The ground-state spin of spins 2 on a hexagonal trapezohedron

All 14 sites have spin s = 2. H = Σ J Sᵢ·Sⱼ over 24 bonds:
J = 4 on 1–2, 3–4, 5–6, 7–8, 9–10, 11–12
J = 2 on 1–13, 2–14, 3–13, 4–14, 5–13, 6–14, 7–13, 8–14, 9–13, 10–14, 11–13, 12–14
J = −1 on 1–12, 2–3, 4–5, 6–7, 8–9, 10–11
Without diagonalizing, which total spin from 0 to 28 has the least energy E(S)? M is the total Sᶻ.

Bounds are rounded outwards (lower ones down, upper ones up). Differences and the percentage come from the printed bounds.

Lieb–Mattis fails on the loop 1–2–3–13–1, with its 3 antiferromagnetic bonds. A best collinear state turns 2, 4, 6, 8, 10, 12, 13 down and frustrates 1–12, 2–3, 4–5, 6–7, 8–9, 10–11, for an energy −216 + 2×24 = −168 and |M| = 0. A matrix-product state certifies E(0) ≤ −207.34. Any sector with a lower bound above that is out.

Split H − 9.6M into solvable pieces and their symmetry images, whose minima add up to a lower bound. S(A) sums the spins on the sites A, and a ⊗ b → c gives the sizes of two spins and of their sum. M′ is a piece's own M:
  4 S₁·S₂ − 8M′ is least at 2 ⊗ 2 → 1: 4×(−5) − 8×1 = −28; likewise S₃·S₄, S₅·S₆, S₇·S₈, S₉·S₁₀ and S₁₁·S₁₂
  −S₁·S₁₂ is least at 2 ⊗ 2 → 4: −4; likewise S₂·S₃, S₄·S₅, S₆·S₇, S₈·S₉ and S₁₀·S₁₁
  0.8 S₁·S₁₃ − 1.6M′ is least at 2 ⊗ 2 → 1: 0.8×(−5) − 1.6×1 = −5.6 [12 images]
  1.2 S₁₃·S(1,3,5,7,9,11) is least at 2 ⊗ 12 → 10: 1.2×(−26) = −31.2; likewise S₁₄·S(2,4,6,8,10,12)
Bonds in several pieces get their full J: 1.2 + 0.8 = 2 on 1–13 (and bonds equivalent by symmetry). The pieces' fields total 8 + 1.6 = 9.6 on 1…12; 6×1.6 = 9.6 on 13, 14. The sum is −6×28 − 6×4 − 12×5.6 − 2×31.2 = −321.6, so at M = S, E(S) ≥ −321.6 + 9.6S. That reaches −207.34 at S ≈ 11.90, and excludes S ≥ 12.

A moment bound minimizes ⟨H⟩ requiring only ⟨O†O⟩ ≥ 0 for spin polynomials O of a given degree (at degree 3, scalars and vectors on connected sites), and that S² acts as S(S+1) in the moments used. Optimality adds two facts about a sector's lowest state: ⟨[H, Sᵢ·Sⱼ×Sₖ]⟩ = 0, and ⟨[O, [H, O]]⟩ ≥ 0 for O = Σ c Sᵢ·Sⱼ. Certified bounds on E(S) (costs are for S = 0), with a dash where one wasn't run:
S | multiplets | degree 1 (12 moments, <0.1 s) ≥ | degree 2 (402, 0.6 s) ≥ | + optimality (402, 0.8 s) ≥ | + degree 3 (2498, 12 s) ≥ | trial ≤
0 | 7,687,615 | −252.01 | −208.80 | −208.53 | −207.50 | −207.34
1 | 2.2×10⁷ | −251.36 | −208.06 | −207.73 | −206.61 | −206.30
2 | 3.5×10⁷ | −250.08 | −206.49 | – | – | –
3 | 4.4×10⁷ | −248.14 | −204.07 | – | – | –
4 | 5.0×10⁷ | −245.57 | −200.78 | – | – | –
5 | 5.1×10⁷ | −242.34 | −196.66 | – | – | –
6 | 5.0×10⁷ | −238.46 | −191.73 | – | – | –
7 | 4.5×10⁷ | −233.93 | −185.99 | – | – | –
8 | 3.9×10⁷ | −228.74 | −179.49 | – | – | –
9 | 3.2×10⁷ | −222.88 | −172.23 | – | – | –
10 | 2.5×10⁷ | −216.35 | −164.23 | – | – | –
11 | 1.9×10⁷ | −209.15 | −155.50 | – | – | –
The spins not listed are already excluded.

Degree 1 removes none; degree 2 removes S = 2 to 11; optimality removes none; degree 3 removes S = 1. E(0) is enclosed to 0.16 (0.077% of 207.34). So the ground state has S = 0, as the collinear state suggests. The lowest level of another spin lies between −206.61 + 207.34 = 0.73 and −206.3 + 207.5 = 1.2 higher.

Uncertified, symmetrized ⟨Sᵢ·Sⱼ⟩ at S = 0 in the last relaxation (trial state in brackets), for one bond of each symmetry class: −5.52 (−5.51) on 1–2, −1.96 (−2.00) on 1–12, −3.61 (−3.63) on 1–13.